Rotational levels of ⁷⁵As¹⁴N up to J = 80

For the ¹Σ⁺ state of ⁷⁵As¹⁴N, let ρ = r/(1.638 Å) > 0 be the scaled bond length and z = 1 − 1/ρ. At rotational quantum number J, in cm⁻¹,

H_J = 0.5325(−d²/dρ² + J(J + 1)/ρ²) + V, V = 528000z² − 600000z³ − 740000z⁴ + 310000z⁵ + 19000000z⁶.

The constant B = 0.5325 belongs to the reduced mass 11.798 u. V was fitted to CCSD(T)/def2-TZVPP energies from 1.43 to 1.88 Å (rms error 4 cm⁻¹ about its unrounded minimum) and made to keep a single well outside that range; the rounded numbers define H_J.

Bound the lowest eigenvalue E(J) for J ≤ 80, and the rotational constant B₀ = 0.5325⟨1/ρ²⟩ of the J = 0 state. All claims are about this model, not about experiment.

Bounds, including the coefficients of linear ones, the range of B₀'s percentage change and any figure marked "at least", are rounded outwards (lower ones down, upper ones up). Gaps and percentages come from the printed numbers.

By Sturm's theorem V ≥ 408800(z − 0.0003)² − 0.2 for all z < 1. The right side is Kratzer's potential, 408800/ρ² − 817354.7/ρ + 408554.6. Its 1/ρ² term joins the centrifugal one, leaving a Coulomb problem at any J. With g = 408800/0.5325 = 767699.531 and n = ½ + √(g + (J + ½)²),

E(J) ≥ 408800·0.9997²·(1 − g/n²) − 0.2.

At J = 0, n = 876.684787 and E ≥ 465; at J = 80, n = 880.374866 and E ≥ 3879. The curve 409000(z − 0.0004)² − 1, also under V and with its own g = 768075.117, gives a lower bound β on the next level when n is raised by 1.

Trial functions ρ^p exp(−bρ) have rational moments. For J = 0 take p = 991.85 and b = 990, so that (1983.7 − k)⟨zᵏ⁺¹⟩ = (3.7 − 2k)⟨zᵏ⟩ + k⟨zᵏ⁻¹⟩ and ⟨z⟩ = 0.00187, ⟨z²⟩ = 0.000505962, ⟨z³⟩ = 1.806×10⁻⁶, ⟨z⁴⟩ = 7.64×10⁻⁷, ⟨z⁵⟩ = 1.99×10⁻⁹ and ⟨z⁶⟩ = 1.92×10⁻⁹. The kinetic energy is 0.5325·990²/1982.7 = 263.229 and ⟨V⟩ = 267.148 − 1.083 − 0.566 + 0.001 + 0.037. The sum ε, rounded up below, is an upper bound, and with the variance σ² Temple's lower bound is ε − σ²/(β − ε).

J | Kratzer's bound | p | b | ε | σ² | β | Temple's bound
0 | 465 | 991.85 | 990 | 528.77 | 278 | 1394 | 528.44
20 | 688 | 992.3 | 990 | 751.60 | 276 | 1616 | 751.27
40 | 1335 | 991.5 | 988 | 1397.80 | 276 | 2260 | 1397.47
60 | 2401 | 988.5 | 983 | 2464.21 | 280 | 3322 | 2463.87
80 | 3879 | 985.34 | 977 | 3945.59 | 283 | 4796 | 3945.24

At J = 80 the gap between the bounds, relative to the rotational energy 3417, is 1.9% with Kratzer's curve (200 ms) and 0.010% with Temple's (70 ms, given β). Mixing in the powers ρ^(p−2) to ρ^(p+2) gives [3945.49033, 3945.49047], or 4.1×10⁻⁶% (4 ms, given β, p and b), and with ρ^(p−4) to ρ^(p+4) the gap is 2.9×10⁻⁷% (9 ms). Those nine functions give 528.67746 ≤ E(0) ≤ 528.67747, 751.51113 ≤ E(20) ≤ 751.51114, 1397.71097 ≤ E(40) ≤ 1397.71098, 2464.11712 ≤ E(60) ≤ 2464.11713 and 3945.49045 ≤ E(80) ≤ 3945.49046.

H_J is linear in λ = J(J + 1), so E is a minimum of linear functions and concave in λ. It lies above the chord from λ = 0 to 6480, and below the line given by the J = 0 trial function, whose ⟨1/ρ²⟩ is 1980²/(1983.7·1982.7). For all 81 values of J at once,

528.67 + 0.527285λ ≤ E(J) ≤ 528.77 + 0.530783λ.

At J = 40 (λ = 1640) this reads 1393.4174 ≤ E ≤ 1399.25412. The chord loses 4.3 there, against 63 for Kratzer's curve.

B₀ is the slope at λ = 0, so it lies between the slopes of the chords on either side. The operator is just as well defined for the unphysical λ = ±¼. Thirteen functions give E ≥ 528.544765098 at λ = −¼, E ≤ 528.677460830 at 0 and E ≥ 528.810156492 at ¼, so 0.53078264 ≤ B₀ ≤ 0.53078293. Zero-point motion thus changes the rotational constant of ⁷⁵As¹⁴N by −0.3226% to −0.3224%. Dunham's first-order estimate, with ω = 2√(0.5325·528000) and a₁ = −600000/528000 − 2, is B + 3B²(1 + a₁)/ω = 0.53078632, too high by at least 3.3×10⁻⁶.

Concavity also makes the rigid rotor E(0) + B₀λ an upper bound. Its certified excess, beside the usual centrifugal estimate (0.5325²/528000)λ², is:

J | excess | estimate
20 | [0.09502, 0.09518] | 0.094734
40 | [1.45000, 1.45051] | 1.44442
60 | [7.2247, 7.2259] | 7.1940
80 | [22.6585, 22.6605] | 22.550

At J = 80 the estimate is too low by at least 0.10.

Gaps and ratios use the printed bounds unless stated. Intermediate decimals and uncertified values are each rounded from full precision.